Resonant atoms and molecules on the two-sublattice square lattice at filling 2

Each site of the infinite two-sublattice square lattice (A and B sites alternate as on a chessboard) holds any number of atoms a and molecules b, with n = n_a + 2n_b. An A site (1/2 of all) has 4 neighbours, and a B site has 4 neighbours.
H = −Σ_⟨ij⟩ K_ij + Σ u_i, with K_ij = a_i†a_j + ½b_i†b_j + h.c. and u = 8n(n − 1) − 8n_b − 4(b†a² + h.c.), to which B sites add 8n.
Bound e, the lowest energy per site at mean density ⟨n⟩ = 2.

Bounds and percentage ranges are rounded outwards (lower ends down, upper ends up). Gaps and other percentages come from the printed numbers.

Anderson's bound writes H as a sum of overlapping cluster Hamiltonians h, each at least its lowest level. A chemical potential handles the density: replacing u by v = u − 14n shifts e by −28. Each h conserves N = Σ n, so small N can be diagonalized (levels at or near the minimum are rounded down, to certified floors). For the tail of large N, h is bounded by a sum of one-site floors, since ±K_ij ≤ n_i + n_j, and b†a² + h.c. ≤ 4n_b + ¼n_a(n_a − 1) gives u ≥ −19n + 7n² before the shift on B.
A bond, from A to B, has h = −K₁₂ + ¼v₁ + ¼v₂. For N = 0…8 the lowest levels are 0, −3.914, −6.386, −7.8, −7.8253, −4.976, −0.359, 5.877, 13.93. For whole n the floor is 1.75n² − 9.25n ≥ 8n − 42.5 on A and 1.75n² − 7.25n ≥ 8n − 33 on B, so h ≥ 8N − 75.5, which is at least −3.5 from N = 9 on. So e ≥ 28 + 2 × (−7.8253) ≥ 12.349.

Trial states bound e from above. The best Gutzwiller product of one-site states that was found has n = 2 on A, and n = 2 on B. On-site energy 13.072 and hopping 0 give e ≤ 13.072. Products of clusters of 2 sites, holding 1/4 of the bonds, give 13.036. Those of 3 sites, holding 1/3 of the bonds, give 13.024. A pair gas starts from n = 2 everywhere, each site in its lowest state, with energy 13.0718. Exciting a bond to the normalized first-order correction to its two sites costs Δ = 20.78, with matrix element τ = 1.202. Let ψ be the square root of a distribution that excites disjoint bonds with weight y² each, y = 0.057. As ψ ≥ 0 and no off-diagonal element of H is positive, other hops can be dropped, and a bond that is excited with probability w adds at most w(Δ − 2τ/y). The monomer–dimer recursion gives w ≥ 0.003177. With 2 bonds per site that adds at most −0.1359, so e ≤ 12.936.

In the table, a cluster's bonds first have equal weights within a class, each with its share of its ends. Then each u, n and bond gets its own weight. The chemical potential is optimized for every entry. Sectors up to the listed N are certified one by one, on symmetric states, which hold the lowest level by Perron–Frobenius. Gaps from the reweighted bounds to 12.936 are relative to T = 0.268, the size of the retained hopping energy in the pair gas.
clusters | sites | N ≤ | states in the largest sector | e ≥ (equal) | e ≥ (reweighted) | gap | seconds
bonds | 2 | 18 | 385 | 12.349 | 12.349 | 219% | 0.4
pairs of adjacent bonds | 3, 3 | 17 | 2374 | 12.602 | 12.670 | 99% | 3
4-rings | 4 | 18 | 14389 | 12.723 | 12.723 | 79% | 2

At the optimum the 4-site cluster has N = 8. Thus 12.723 ≤ e ≤ 12.936, and the Gutzwiller bound is too high by 50% to 131% of T.

With the hopping scaled by s, using reweighted pairs of adjacent bonds:
s | e ≥ | Gutzwiller e ≤
1/4 | 13.052 | 13.072
1/2 | 12.991 (limited by the tail) | 13.072
3/4 | 12.872 (limited by the tail) | 13.072
5/4 | 12.337 | 13.072
3/2 | 11.788 | 13.057
2 | 9.846 | 11.408
As e is concave in s, the true hopping energy at s = 1 is at least (11.788 − 12.936)/0.5 = −2.296 and at most (12.936 − 13.052)/0.75 < −0.154.